A waveguide of width 3 with three bulges

x | 0 | 2 | 6 | 8 | 14 | 15 | 16 | 20 | 26 | 29 | 35
ceiling | 3 | 0 | 1 | −3 | −2 | −3 | −1 | 0 | −1 | 0 | −3
floor | 0 | −1 | −3 | −4 | −4 | −4 | −3 | −5 | −4 | −5 | −6

Two hard walls run straight between these heights, and level beyond them. Bound the eigenvalues λₙ of −∇² below the continuum.

Bounds are rounded outwards (lower ones down, upper ones up), and all levels with the potential V are rounded down. Gaps and percentages come from the printed numbers.

The continuum's edge is π²/9 = 1.096623. A cross-section of width w costs at least V = π²/w², so the lowest level of −f″ + Vf is a lower bound. Trial states f(x) times the local transverse ground state instead see W = V + (π²(a² + ab + b²)/3 + (a − b)²/4)/w², where a and b are the floor's and ceiling's slopes. So every level of −f″ + Wf is an upper bound (Born–Huang).

x | w | a, b | Ww²
0 to 2 | 3 to 1 | −1/2, −3/2 | 25π²/12 + 1/4 = 20.81
2 to 6 | 1 to 4 | −1/2, 1/4 | 17π²/16 + 9/64 = 10.63
6 to 8 | 4 to 1 | −1/2, −2 | 11π²/4 + 9/16 = 27.70
8 to 14 | 1 to 2 | 0, 1/6 | 109π²/108 + 1/144 = 9.968
14 to 15 | 2 to 1 | 0, −1 | 4π²/3 + 1/4 = 13.41
15 to 16 | 1 to 2 | 1, 2 | 10π²/3 + 1/4 = 33.15
16 to 20 | 2 to 5 | −1/2, 1/4 | 17π²/16 + 9/64 = 10.63
20 to 26 | 5 to 3 | 1/6, −1/6 | 109π²/108 + 1/36 = 9.989
26 to 29 | 3 to 5 | −1/3, 1/3 | 28π²/27 + 1/9 = 10.35
29 to 35 | 5 to 3 | −1/6, −1/2 | 121π²/108 + 1/36 = 11.09

At the energy edge − κ², the solution that decays on the left starts with f′/f = κ. By Sturm, a level lies lower exactly if f has a node or ends with f′/f < −κ. In unit steps, integrate with each step's least V at κ = 0.74, and with its largest W at κ = 0.62. The integration carries unrounded values.

to x | w there | least V | f′/f | largest W | f′/f
1 | 2 | 1.097 | 0.740 | 5.203 | 2.086
2 | 1 | 2.467 | 1.333 | 20.812 | 4.5
3 | 7/4 | 3.223 | 1.623 | 10.627 | 3.151
4 | 5/2 | 1.579 | 1.078 | 3.470 | 1.698
5 | 13/4 | 0.934 | 0.726 | 1.700 | 1.068
6 | 4 | 0.617 | 0.463 | 1.006 | 0.677
7 | 5/2 | 0.617 | 0.364 | 4.433 | 1.890
8 | 1 | 1.579 | 0.897 | 27.704 | 5.2
9 | 7/6 | 7.251 | 2.575 | 9.968 | 3.046
10 | 4/3 | 5.552 | 2.240 | 7.323 | 2.574
11 | 3/2 | 4.386 | 1.964 | 5.607 | 2.216
12 | 5/3 | 3.553 | 1.740 | 4.430 | 1.934
13 | 11/6 | 2.936 | 1.553 | 3.588 | 1.703
14 | 2 | 2.467 | 1.395 | 2.966 | 1.511
15 | 1 | 2.467 | 1.386 | 13.409 | 3.561
16 | 2 | 2.467 | 1.385 | 33.149 | 5.7
17 | 11/4 | 1.305 | 0.942 | 2.657 | 1.503
18 | 7/2 | 0.806 | 0.631 | 1.405 | 0.928
19 | 17/4 | 0.546 | 0.385 | 0.868 | 0.571
20 | 5 | 0.395 | 0.158 | 0.588 | 0.277
21 | 14/3 | 0.395 | −0.004 | 0.459 | −0.0003
22 | 13/3 | 0.453 | −0.103 | 0.532 | −0.192
23 | 4 | 0.526 | −0.142 | 0.624 | −0.353
24 | 11/3 | 0.617 | −0.087 | 0.743 | −0.496
25 | 10/3 | 0.734 | 0.095 | 0.899 | −0.599
26 | 3 | 0.888 | 0.369 | 1.110 | −0.527
27 | 11/3 | 0.734 | 0.403 | 1.150 | −0.268
28 | 13/3 | 0.526 | 0.270 | 0.770 | −0.287
29 | 5 | 0.395 | 0.083 | 0.551 | −0.656
30 | 14/3 | 0.395 | −0.073 | 0.509 | −2.954
31 | 13/3 | 0.453 | −0.186 | 0.590 | node
32 | 4 | 0.526 | −0.258 | 0.693 | –
33 | 11/3 | 0.617 | −0.256 | 0.825 | –
34 | 10/3 | 0.734 | −0.107 | 0.998 | –
35 | 3 | 0.888 | 0.219 | 1.232 | –

The first ends above −0.74 with no node, so no level is below 0.5490. The second has a node, so λ₁ ≤ 0.7123. These and finer steps give these levels, where with V only the first is a bound:

step | levels with V | with W
1 | 0.5577, 0.5867, 0.8466, 0.9672 | 0.7089, 0.7404, 1.0675
1/4 | 0.5957, 0.6217, 0.9066, 1.0192 | 0.6553, 0.6870, 0.9957, 1.09450
1/32 | 0.6080, 0.6334, 0.9249, 1.0357 | 0.6415, 0.6735, 0.9756, 1.0808

Cutting off a lead 1.5 widths down with a Robin wall of coefficient κ leaves a tail that costs at least its threshold minus κ². So λₙ is at least the smaller of that and the cut region's n-th level, which finite elements bound by Lehmann–Goerisch. The same functions, with tails that decay at the rate κ, give upper bounds. Binding is the edge minus the upper bound.

n | κ | lower | upper | binding/edge | gap/binding
1 | 0.6788 | 0.635630 | 0.635631 | 42.0% | 0.00022%
2 | 0.6576 | 0.664079 | 0.664081 | 39.4% | 0.00046%
3 | 0.3689 | 0.960444 | 0.960448 | 12.4% | 0.0029%
4 | 0.178 | 1.06492 | 1.06493 | 2.89% | 0.032%

Neumann cuts at x = 0 and 35 leave level 5 at or above 1.297, so exactly four levels lie below the edge. Of the binding energies of the first four, in steps of 1/32, V gives 106%, 107%, 126% and 192%, and W gives 99%, 98%, 89% and 50%.